Three quarks of masses 1, 2 and 5 with a Coulomb strength of 0.4

In the 3D continuum (ħ = 1), with no exchange symmetry imposed, H = p₁²/2 + p₂²/4 + p₃²/10 + Σ (rᵢⱼ − 0.4/rᵢⱼ). Bound the lowest energy E at zero total momentum.

Final and intermediate bounds are rounded outwards (lower ones down, upper ones up), with their coefficients rounded in the safe direction. Gaps come from the printed numbers.

1. Sharing the kinetic energy. Each of these momenta is conjugate to its pair's separation, and is squared using p₁ + p₂ + p₃ = 0:
k₁₂ = 5p₁/8 − 3p₂/8, k₁₂² = 5p₁²/8 + 3p₂²/8 − 15p₃²/64
k₁₃ = 3p₁/4 − p₃/4, k₁₃² = 3p₁²/4 − 3p₂²/16 + p₃²/4
k₂₃ = 0.6p₂ − 0.4p₃, k₂₃² = −0.24p₁² + 0.6p₂² + 0.4p₃²
The kinetic energy is at least 0.437k₁₂² + 0.386k₁₃² + 0.264k₂₃², term by term:
p₁²: (5/8)·0.437 + (3/4)·0.386 − 0.24·0.264 ≤ 1/2
p₂²: (3/8)·0.437 − (3/16)·0.386 + 0.6·0.264 ≤ 1/4
p₃²: −(15/64)·0.437 + (1/4)·0.386 + 0.4·0.264 ≤ 0.1

2. The pairs. H is at least the sum of three pair Hamiltonians, each its ak² plus its potential. If φu > 0 and Q = r(h − ε)(φu)/φ ≥ 0, then h ≥ ε, by Barta's inequality. The polynomial u is the series solution of Q = 0, cut off and rounded down.
As 0.437 ≥ 1/2.29, pair 12 is at least h/2.29, with h = −∇² − 0.916/r + 2.29r.
ε = 2.88, φ = exp(−2.7r): Q = −ru″ − (2 − 5.4r)u′ + (4.484 − 10.17r + 2.29r²)u.
Then u = 1 + 2.24r + 1.99r² + 0.827r³ gives Q ≥ 0.004 + 0.03016r + 0.00036r² + 1.996r³ − 3.854r⁴ + 1.893r⁵ ≥ 0, as 3.854² ≤ 4·1.996·1.893.
As 0.386 ≥ 1/2.60, pair 13 is at least h/2.60, with h = −∇² − 1.04/r + 2.60r.
ε = 3.02, φ = exp(−2.8r): Q = −ru″ − (2 − 5.6r)u′ + (4.56 − 10.86r + 2.6r²)u.
Then u = 1 + 2.28r + 2.05r² + 0.845r³ gives Q ≥ 0.0048r + 0.0072r² + 1.714r³ − 3.847r⁴ + 2.197r⁵ ≥ 0, as 3.847² ≤ 4·1.714·2.197.
As 0.264 ≥ 1/3.79, pair 23 is at least h/3.79, with h = −∇² − 1.516/r + 3.79r.
ε = 3.35, φ = exp(−3.3r): Q = −ru″ − (2 − 6.6r)u′ + (5.084 − 14.24r + 3.79r²)u.
Then u = 1 + 2.54r + 2.57r² + 1.21r³ gives Q ≥ 0.004 + 0.01736r + 0.09028r² + 3.139r³ − 7.491r⁴ + 4.585r⁵ ≥ 0, as 7.491² ≤ 4·3.139·4.585.
So E ≥ 2.88/2.29 + 3.02/2.60 + 3.35/3.79 ≥ 3.303.

3. A Gaussian. Take ψ = exp(−(2r₁₂² + 3r₁₃² + 5r₂₃²)/2), and read its coefficients as conductances, with Laplacian
L = [5, −2, −3; −2, 7, −5; −3, −5, 8].
With node 3 grounded, its inverse is [7, 2; 2, 5]/31.
The resistances Rᵢⱼ are 8 (12), 7 (13) and 5 (23), over 31. Each component of rᵢⱼ has the variance Rᵢⱼ/2, so ⟨r⟩ = 2√(R/π) and ⟨1/r⟩ = 2/√(πR), while ⟨pᵢ²⟩ = 3Lᵢᵢ/2. The kinetic energy is (3/4)(5 + 7/2 + 8/5) = 7.575, Σ⟨1/r⟩ = 2√(31/π)·(1/√8 + 1/√7 + 1/√5) ≥ 7.4054, and Σ⟨r⟩ = 2(√8 + √7 + √5)/√(31π) ≤ 1.5626.

4. The upper bound. Stretching that state by t gives ⟨H⟩ ≤ 7.575/t² + 1.5626t − 2.9621/t. At t = 1.84, E ≤ 3.503.

Result: 3.303 ≤ E ≤ 3.503. The gap is 8.9% of the trial state's kinetic energy, 7.575/1.84² ≈ 2.24. Exact pair levels, which guided each ε, would give 3.410, and a basis of Gaussians gives 3.442 (both uncertified).

Second case. With no exchange symmetry imposed, H = p₁²/2 + p₂²/4 + p₃²/10 + Σ (rᵢⱼ − 0.6/rᵢⱼ).

1. Sharing the kinetic energy. As in the last case.

2. The pairs.
As 0.437 ≥ 1/2.29, pair 12 is at least h/2.29, with h = −∇² − 1.374/r + 2.29r.
ε = 2.28, φ = exp(−2.8r): Q = −ru″ − (2 − 5.6r)u′ + (4.226 − 10.12r + 2.29r²)u.
Then u = 1 + 2.113r + 1.773r² + 0.6880r³ gives Q ≥ 0.004338r + 0.000738r² + 1.3618r³ − 2.9024r⁴ + 1.5755r⁵ ≥ 0, as 2.9024² ≤ 4·1.3618·1.5755.
As 0.386 ≥ 1/2.60, pair 13 is at least h/2.60, with h = −∇² − 1.56/r + 2.60r.
ε = 2.30, φ = exp(−3r): Q = −ru″ − (2 − 6r)u′ + (4.44 − 11.3r + 2.6r²)u.
Then u = 1 + 2.22r + 1.979r² + 0.8373r³ gives Q ≥ 0.0028r + 0.00116r² + 2.1983r³ − 4.3161r⁴ + 2.1769r⁵ ≥ 0, as 4.3161² ≤ 4·2.1983·2.1769.
As 0.264 ≥ 1/3.79, pair 23 is at least h/3.79, with h = −∇² − 2.274/r + 3.79r.
ε = 1.99, φ = exp(−3r): Q = −ru″ − (2 − 6r)u′ + (3.726 − 10.99r + 3.79r²)u.
Then u = 1 + 1.863r + 1.188r² gives Q ≥ 0.001538r + 1.9981r² − 5.9954r³ + 4.5025r⁴ ≥ 0, as 5.9954² ≤ 4·1.9981·4.5025.
So E ≥ 2.28/2.29 + 2.30/2.60 + 1.99/3.79 ≥ 2.405.

3. A Gaussian. As in the last case.

4. The upper bound. Stretching that state by t gives ⟨H⟩ ≤ 7.575/t² + 1.5626t − 4.4432/t. At t = 1.7, E ≤ 2.664.

Result: 2.405 ≤ E ≤ 2.664. The gap is 9.9% of the trial state's kinetic energy, 7.575/1.7² ≈ 2.62. Exact pair levels would give 2.504, and a basis of Gaussians gives 2.555 (both uncertified).